Hydrogen in a 120° wedge of a ball with a Robin wall: local-energy bounds

In atomic units, H = −½∇² − 1/r acts in the 3D continuum region r < 1.5, 0 < φ < 2π/3, with ∂ψ/∂r = 0.25ψ at r = 1.5 and ψ = 0 on the flat part of the boundary. The wave function is regular at r = 0. Bound E, the lowest level with the angular factor (sin θ)^(3/2) sin(3φ/2), from both sides. Levels are counted within that sector.

Bounds are rounded outwards (lower ones down, upper ones up). Gaps come from the printed numbers.

The angular factor is an eigenfunction of the angular Laplacian with eigenvalue −15/4. Put r = 1.5x and write the radial function as r^(3/2) f(x). On 0 < x < 1,
  Hf = [−2x f″ − 10f′ − 6f]/(9x).
The boundary condition is f′(1) = −(9/8)f(1). If f > 0 inside, E lies between the extremes of the local energy e = Hf/f (Barta). For e to stay finite, f needs f′(0) = −(3/5)f(0) (the cusp).

For f = a₀ + a₁x + a₂x² that means 3a₀ + 5a₁ = 0 and 9a₀ + 17a₁ + 25a₂ = 0, so f = 125 − 75x + 6x². Then e = (34 − 4x)/(125 − 75x + 6x²), which is least at x = 0 and greatest at x = 1, so 0.272 ≤ E ≤ 15/28.

Degree 3 allows:
  f = 185 − 111x − 3x² + 9x³,
  f′ = −111 − 6x + 27x²,
  f″ = −6 + 54x,
  9x·Hf = 738x − 360x² − 54x³,
  e = (82 − 40x − 6x²)/(185 − 111x − 3x² + 9x³).
Expand both polynomials in x^j(1 − x)^(3 − j):
j | numerator | denominator | ratio
0 | 82 | 185 | 0.4432
1 | 206 | 444 | 0.4640
2 | 160 | 330 | 0.4848
3 | 36 | 80 | 0.4500
The denominators are positive, so f has no other zero and e is a weighted mean of the ratios. Rows 0 and 2, rounded outwards, prove 0.4432 ≤ E ≤ 0.4849. Subdivision sharpens that to 0.4432 ≤ E ≤ 0.4689, with e least at x = 0.

Degree 6 does better:
  f = 11350 − 6810x − 265x² + 712x³ − 48x⁴ − 32x⁵ + 5x⁶,
  f′ = −6810 − 530x + 2136x² − 192x³ − 160x⁴ + 30x⁵,
  f″ = −530 + 4272x − 576x² − 640x³ + 150x⁴,
  9x·Hf = 47220x − 28314x² − 1200x³ + 3168x⁴ − 408x⁵ − 30x⁶,
  e = (15740 − 9438x − 400x² + 1056x³ − 136x⁴ − 10x⁵)/(34050 − 20430x − 795x² + 2136x³ − 144x⁴ − 96x⁵ + 15x⁶).
Expand both polynomials in x^j(1 − x)^(6 − j):
j | numerator | denominator | ratio
0 | 15740 | 34050 | 0.4622614
1 | 85002 | 183870 | 0.4622940
2 | 188510 | 407805 | 0.4622552
3 | 219876 | 475656 | 0.4622584
4 | 142352 | 307944 | 0.4622659
5 | 48536 | 104994 | 0.4622740
6 | 6812 | 14736 | 0.4622693
Rows 2 and 1, rounded outwards, prove 0.4622552 ≤ E ≤ 0.4622941. Subdivision sharpens that to 0.4622613 ≤ E ≤ 0.4622734, with e least at x = 0.

The next level in the sector is Δ ≈ 7.78 higher. Polynomials fitted to flatten e about a numerical solution's energy, checked exactly, give:
degree | lower | upper | gap/Δ | seconds
4 | 0.4613 | 0.4632 | 2.4e-4 | 0.006
6 | 0.4622673 | 0.4622700 | 3.5e-7 | 0.01

At E ≈ 0.4623 the eigenfunction's series begins 1 − 0.6x − 0.0234x² + 0.0628x³ − 0.00437x⁴ − 0.00261x⁵, and f/11350 begins 1 − 0.6x − 0.0233x² + 0.0627x³ − 0.00423x⁴ − 0.00282x⁵. The printed f of degree 6 has ⟨r⟩ ≈ 1.234, against 1.234 for the eigenfunction (both uncertified). Its bounds are 1.6e-6 Δ apart, while its mean energy agrees with E to 1e-8 Δ.

Local-energy bounds on the same level as the outer wall moves:
outer wall's r | lower | upper
1.05 | 1.6784 | 1.6785
1.35 | 0.7192 | 0.7193
1.5 | 0.4622 | 0.4623
1.95 | 0.0592 | 0.0593